Lattice gas on the lattice of A15 chains, with a hard core, V₂, V₃ and V₄

The infinite lattice of A15 chains has sites (0,2,−1), (2,−1,0), (2,1,0), (0,2,1), (−1,0,2), (1,0,2), repeated with periods (4,0,0), (0,4,0) and (0,0,4), with metric R² = x² + y² + z². Each site has an occupation n = 0 or 1, and H = Σ V nᵢnⱼ, counting each pair once, with couplings labelled by symmetry class. No two particles may form a pair of class 1.

class | R² | example | pairs per site
1 | 4 | (2,−1,0) to (2,1,0) | 1
2 | 6 | (2,1,0) to (0,2,1) | 4
3 | 14 | (−2,1,0) to (1,0,2) | 8
4 | 16 | (−2,1,0) to (2,1,0), no site at its midpoint | 2

Bound the least energy per site E₀ at each density θ from 0 to close packing, for (V₂, V₃, V₄) = (20, 2, 3), (5, 1, −1) and (4, 1, 1).

With spatial averages θ = ⟨n⟩ and P = ⟨nᵢnⱼ⟩, the energy per site is E = 4V₂P₂ + 8V₃P₃ + 2V₄P₄. An inequality that holds in every state of a small cluster can be averaged over all the cluster's symmetry images. That makes it a linear constraint on these moments in any configuration, periodic or not. Below, a, b, c, … are the values on a cluster's sites, in order, and brackets give the classes of their pairs. Coexisting domains of two structures attain the chord between their points (θ, E). Kanamori's method proves a chord to be E₀ by writing E minus the chord as a sum of nonnegative terms.

For (20, 2, 3), E = 80P₂ + 16P₃ + 6P₄. A search of periodic cells suggests these structures, with moments (θ, P₂, P₃, P₄):
I: the empty lattice; (0, 0, 0, 0); E = 0
II: particles only where 2x + y + z ≡ 0 mod 8 (12-site cell, space group P4₂/nnm); (1/6, 0, 0, 0); E = 0
III: particles only at (1,0,−2), (−2,−1,0), (2,5,0), (0,2,1), (3,0,2), (0,−2,3), with periods (4,4,4), (4,−4,4), (−4,4,4) (24-site cell, space group I-43d); (1/4, 0, 1/8, 0); E = 2
IV: particles only at (−1,0,−2), (3,0,−2), (−2,−1,0), (2,1,0), (−2,3,0), (2,5,0), (1,0,2), (5,0,2), with periods (4,4,4), (4,−4,4), (−4,4,4) (24-site cell, space group I4₁/acd); (1/3, 1/12, 1/12, 0); E = 8
V: particles only at (−1,0,−2), (3,0,−2), (0,−2,−1), (2,−1,0), (−2,1,0), (2,3,0), (0,2,1), (1,0,2), (5,0,2), (0,−2,3), (2,1,4), (0,2,5), with periods (4,4,4), (4,−4,4), (−4,4,4) (24-site cell, space group Ia-3d); (1/2, 1/4, 1/4, 0); E = 24

Chord I–II is exact, as E = 80P₂ + 16P₃ + 6P₄ ≥ 0.
On the 6-site cluster a (0,2,−1), b (−2,1,0), c (2,1,0), d (0,2,1), e (−1,0,2), f (1,0,2) [ad, ef excluded; ab, ac, bd, be, cd, cf, de, df in class 2; ae, af, bf, ce in 3; bc in 4], the integer N = a+b+c+d+e+f has ⟨N⟩ = 6θ and ⟨N²⟩ = 6θ + 16P₂ + 8P₃ + 2P₄, so (N−1)(N−2) ≥ 0 gives L₁ = 1 − 6θ + 8P₂ + 4P₃ + P₄ ≥ 0.
Chord II–III is exact, as E − (24θ − 4) = 4L₁ + 48P₂ + 2P₄ ≥ 0.
On the tetrahedron a (2,−1,0), b (2,1,0), c (1,0,2), d (3,0,2) [ab, cd excluded; ac, ad, bc, bd in 2], N = a+b+c+d has ⟨N⟩ = 4θ and ⟨N²⟩ = 4θ + 8P₂, so (N−1)(N−2) ≥ 0 gives L₂ = 1 − 4θ + 4P₂ ≥ 0.
Chord III–IV is exact, as E − (72θ − 16) = 4L₁ + 12L₂ + 2P₄ ≥ 0.
On the tetrahedron a (2,−1,0), b (2,1,0), c (−1,0,2), d (1,0,2) [ab, cd excluded; ad, bd in 2; ac, bc in 3], N = a+b+c+d has ⟨N⟩ = 4θ and ⟨N²⟩ = 4θ + 4P₂ + 4P₃, so (N−1)(N−2) ≥ 0 gives L₃ = 1 − 4θ + 2P₂ + 2P₃ ≥ 0.
Chord IV–V is exact, as E − (96θ − 24) = 16L₂ + 8L₃ + 6P₄ ≥ 0.
On (2,−1,0), (2,1,0) [excluded], L₄ = ⟨(1−a)(1−b)⟩ = 1 − 2θ ≥ 0.
Also 1/2 − θ = (1/2)L₄, so V is close-packed.

So at chemical potential μ the ground state has θ = 1/6 for 0 < μ < 24, θ = 1/4 for 24 < μ < 72 and θ = 1/3 for 72 < μ < 96. A linear program at fixed θ also bounds E₀, starting from the range that the one-site moment leaves each term alone (Fréchet's inequalities). The table gives its bound at the θ of II, III, IV and V as larger clusters are admitted, and the worst gap there, relative to |E| = 24 of V.

θ | 1/6 | 1/4 | 1/3 | 1/2 | gap
each term alone (Fréchet) | 0 | 0 | 0 | 0 | 100%
plus L on ≤ 2 sites | 0 | 0 | 0 | 0 | 100%
plus L on ≤ 4 sites | 0 | 0 | 8 | 24 | 8.3%
plus L on ≤ 6 sites | 0 | 2 | 8 | 24 | 0

For (5, 1, −1), E = 20P₂ + 8P₃ − 2P₄. The candidates are:
I: θ = 0, E = 0
VI: particles only where x ≡ 1 mod 4 (6-site cell, space group P-4m2); (1/6, 0, 0, 1/6); E = −1/3
VII: particles only where 3x + 3y + 2z ≡ 0, 3 mod 12 (18-site cell, space group Ama2); (2/9, 0, 1/18, 1/6); E = 1/9
VIII: particles only where y + z ≡ 3 mod 4 (6-site cell, space group Ama2); (1/3, 1/12, 1/12, 1/3); E = 5/3
IX: particles only where x + y + z ≡ 3 mod 4 (6-site cell, space group R32); (1/2, 1/4, 1/4, 1/2); E = 6

On (−2,1,0), (2,1,0), (1,0,2) [bc in 2; ac in 3; ab in 4], (b+c−a)(b+c−a−1) ≥ 0 gives L₅ = θ + P₂ − P₃ − P₄ ≥ 0.
Chord I–VI is exact, as E + 2θ = 2L₅ + 18P₂ + 10P₃ ≥ 0.
On a (0,2,−1), b (2,−1,0), c (2,1,0), d (0,2,1), e (−1,0,2), f (1,0,2) [ad, bc, ef excluded; ac, bf, cd, cf, de, df in 2; ab, ae, af, bd, be, ce in 3], N = a+b+c+d+e+f has ⟨N⟩ = 6θ and ⟨N²⟩ = 6θ + 12P₂ + 12P₃, so (N−1)(N−2) ≥ 0 gives L₆ = 1 − 6θ + 6P₂ + 6P₃ ≥ 0.
Chord VI–VII is exact, as E − (8θ − 5/3) = 2L₅ + (5/3)L₆ + 8P₂ ≥ 0.
On a (2,−1,0), b (2,1,0), c (0,2,1), d (1,0,2), e (3,0,2) [ab, de excluded; ad, ae, bc, bd, be, cd in 2; ac, ce in 3], N = a+b+c+d+e has ⟨N⟩ = 5θ and ⟨N²⟩ = 5θ + 12P₂ + 4P₃, so (N−1)(N−2) ≥ 0 gives L₇ = 1 − 5θ + 6P₂ + 2P₃ ≥ 0.
Chord VII–VIII is exact, as E − (14θ − 3) = 2L₅ + L₆ + 2L₇ ≥ 0.
Chord VIII–IX is exact, as E − (26θ − 7) = 2L₂ + 5L₃ + 2L₅ ≥ 0.
So θ = 1/6 for −2 < μ < 8, θ = 2/9 for 8 < μ < 14 and θ = 1/3 for 14 < μ < 26. At θ = 1/2 the linear program's bound, with Fréchet's inequalities always kept, drops from 6 to 5 without L₂ and 14/3 without L₃. No other single L matters there.

For (4, 1, 1), E = 16P₂ + 8P₃ + 2P₄. The candidates are:
I: θ = 0, E = 0
II: θ = 1/6, E = 0
IV: θ = 1/3, E = 2
V: θ = 1/2, E = 6

Chord I–II is exact, as E = 16P₂ + 8P₃ + 2P₄ ≥ 0.
Chord II–IV is exact, as E − (12θ − 2) = 2L₁ ≥ 0.
Chord IV–V is exact, as E − (24θ − 6) = 2L₂ + 4L₃ + 2P₄ ≥ 0.
So θ = 1/6 for 0 < μ < 12 and θ = 1/3 for 12 < μ < 24. At θ = 1/2 the linear program's bound drops from 6 to 5 without L₂ and 14/3 without L₃. No other single L matters there.

The searches whose results were kept took 2 s.